E⊗e Jahn–Teller model with split frequencies: lowest level of a sector

A doublet (σz = ±1, σ₊ = σ₋† = |↑⟩⟨↓|) couples to the two circular components a and b of an untruncated vibration. In units of a's quantum,
H = a†a + 0.5b†b + (aσ₊ + a†σ₋) + (b†σ₊ + bσ₋).
Enclose the lowest energy E among the states that H connects to |0,0,↑⟩ (no quanta in a, none in b).

Bounds are rounded outwards (lower ones down, upper ones up). Gaps, misses and percentage errors come from the printed numbers.

bσ₋ annihilates |0,0,↑⟩, and a†σ₋ and b†σ₊ alternately generate |0,0,↑⟩, |1,0,↓⟩, |1,1,↑⟩, |2,1,↓⟩, |2,2,↑⟩, …. In this chain d(n) = ⟨n|H|n⟩ and β(n) = ⟨n−1|H|n⟩², counting sites from 0.
|j,j,↑⟩: d(2j) = j + 0.5j = 1.5j, β(2j) = j.
|j+1,j,↓⟩: d(2j+1) = (j+1) + 0.5j = 1.5j + 1, β(2j+1) = j+1.
Thus d = 0, 1, 1.5, 2.5, 3, 4, 4.5, 5.5, … and β = 0, 1, 1, 2, 2, 3, 3, 4, ….

For any weight q > 0, a link can lower the energy by at most qψ(n)² + (β/q)ψ(n−1)², by a completed square. So H ≥ diag R, with R(n) = d(n) − q(n) − β(n+1)/q(n+1) and q(0) = 0. The weights q(2j) = j and q(2j+1) = j+1 give
R(2j) = 1.5j − j − 1 = 0.5j − 1,
R(2j+1) = 1.5j + 1 − (j+1) − 1 = 0.5j − 1.
So R = −1, −1, −0.5, −0.5, 0, … and E ≥ R(0) = −1.

Now keep sites 0 to 6 exact. For the tail, q(2j) = 1.25j and q(2j+1) = 1.25(j+1) give
R(2j) = 1.5j − 1.25j − 0.8 = 0.25j − 0.8,
R(2j+1) = 1.5j + 1 − 1.25(j+1) − 0.8 = 0.25j − 1.05.
Beyond site 6, R(n) ≥ R(7) = −0.3 ≥ x = −0.833, so there the pivots of H − x, eliminated inwards by p(n) = d(n) − x − β(n+1)/p(n+1), are at least q(n). From q(7) = 5, rounding down:
p(6): 5.333 − 4/5 → 4.533
p(5): 4.833 − 3/4.533 → 4.171
p(4): 3.833 − 3/4.171 → 3.113
p(3): 3.333 − 2/3.113 → 2.69
p(2): 2.333 − 2/2.69 → 1.589
p(1): 1.833 − 1/1.589 → 1.203
p(0): 0.833 − 1/1.203 → 0.001
All are positive, so E ≥ −0.833. The state ψ = (50, −42, 26, −14, 6, −3, 1) has Σψ² = 5182 and Σdψ² = 1764 + 1014 + 490 + 108 + 36 + 4.5 = 3416.5, and the links subtract 2(2100√1 + 1092√1 + 364√2 + 84√2 + 18√3 + 3√3) ≥ 7723.8, so ⟨H⟩ ≤ (3416.5 − 7723.8)/5182 ≤ −0.831.

The coupling lowers the level by S = d(0) − E ≈ 0.832. Each row is a separate certificate, whose pivots keep more digits than the worked ones.
last site kept | lower (pivots) | upper (chain cut there) | gap/S | time
1 | −0.91 | −0.61 | 0.36 | 3 ms
2 | −0.840 | −0.759 | 0.097 | 5 ms
4 | −0.8325 | −0.8276 | 0.0059 | 3 ms
6 | −0.83184 | −0.83170 | 1.7e-4 | 3 ms
8 | −0.8318166 | −0.8318148 | 2.2e-6 | 4 ms
10 | −0.831816301 | −0.831816285 | 1.9e-8 | 4 ms

The bound −1 misses by 20% of S, of which 56% is ⟨R⟩ − R(0) and 44% the dropped squares. Uncertified, ⟨a†a⟩ ≈ 0.562, ⟨b†b⟩ ≈ 0.188 and ⟨σz⟩ ≈ 0.252.

Second-order perturbation theory about site 0 gives 0 − 1/1 ≈ −1.000, which is too low by 20% of S. Fourth order adds (1/1²)(1/1 − 1/1.5) ≈ 0.333, and the sum, −0.667, is too high by 20% of S.

With the couplings scaled by λ, new round weights, and the miss and S taken from each row's upper bound:
λ | bound from the least R | E | its miss/S
0.25 | −0.06250 | [−0.06128, −0.06127] | 2.0%
0.5 | −0.2500 | [−0.2335, −0.2334] | 7.1%
1.5 | −1.8000 | [−1.7172, −1.7171] | 4.8%
2 | −3.450 | [−2.902, −2.901] | 19%
3 | −6.500 | [−6.245, −6.244] | 4.1%